Inner projections for two particles on a 3-sphere, with inverse-quartic repulsion

Two spin-½ fermions on the surface of a 3-sphere in ℝ⁴ have H = −½(∇₁² + ∇₂²) + V, with V = 2/r⁴ along the chord r, for unit radius. E is the lowest level of symmetry ¹P°, whose states are functions of r times z₁ + z₂.

Bounds are rounded outwards (lower ones down, upper ones up). Gaps come from the printed numbers.

Write the state as f(r) times the free state with orbital momenta 0 and 1. On f, H = 3/2 + K + V, and means ⟨…⟩ have the weight r²(4 − r²)^(3/2) on [0, 2]. Here Krᵏ = ¼k(k + 6) rᵏ − k(k + 1) rᵏ⁻², so Kr = −2/r + (7/4)r and Kr² = −6 + 4r². Its levels are 0, 4, 10, … ⟨Krᵏ⟩ = 0 and ⟨r⟩ = μ = (128/35)/π ≈ 1.164105 give ⟨r⁻¹⟩ = (7/8)μ, ⟨r²⟩ = 3/2, ⟨r³⟩ = (16/9)μ, ⟨r⁴⟩ = 3, ⟨r⁵⟩ = (128/33)μ, ⟨r⁶⟩ = 7, ⟨r⁷⟩ = (4096/429)μ and ⟨r⁸⟩ = 18.

Schwarz's inequality gives V ≥ |g⟩⟨g|/⟨g²/V⟩ for any g. Choosing g = (K − ε)f makes this weaker repulsion solvable: it lifts as many of K's levels above ε as the quadratic form G = ⟨fg⟩ + ⟨g²/V⟩ has negative directions. Try f = 1, with Kf = 0 and 1/V = r⁴/2:
⟨r⁴f²⟩ = ⟨r⁴⟩ = 3.
So G = (3/2)ε² − ε, negative from 0 to 0.667. Hence E − 3/2 ≥ 0.666.

At ε = 1.551, one level must be lifted:
f = 1 − 2.8r + 0.038r²
g = 5.6/r − 1.779 − 0.5572r + 0.093062r²
⟨fg⟩ ≈ ⟨5.6/r − 17.459 + 4.6368r + 1.58562r² − 0.2817472r³ + 0.003536356r⁴⟩ ≈ −4.55121
⟨g²/V⟩ ≈ ⟨15.68r² − 9.9624r³ − 1.5378995r⁴ + 1.512406r⁵ − 0.010321378r⁶ − 0.051854146r⁷ + 0.0043302679r⁸⟩ ≈ 4.54727.
G ≈ −0.00394 < 0, so E − 3/2 ≥ 1.551. Bazley's projection on 1, 2, 4, 8 and 16 of K's eigenfunctions gives 0.666, 1.292, 1.569, 1.5802 and 1.582342.

Building f from the first n of 1, r, r², …, with Rayleigh–Ritz in r, r², r³, …, encloses E − 3/2. Gaps are relative to V's shift of this level, about 1.58.
n | lower | upper | gap | time
2 | 1.55 | 1.67 | 7.6% | 10 ms
3 | 1.551 | 1.594 | 2.7% | 10 ms
4 | 1.566 | 1.594 | 1.8% | 10 ms
6 | 1.5817 | 1.5833 | 0.10% | 20 ms
8 | 1.58201 | 1.58268 | 0.042% | 30 ms
12 | 1.582362 | 1.582384 | 0.0014% | 60 ms
16 | 1.58237426 | 1.58237486 | 3.8×10⁻⁵% | 0.11 s
24 | 1.582374575 | 1.582374586 | 7.0×10⁻⁷% | 0.26 s
So 3.082374575 ≤ E ≤ 3.082374586.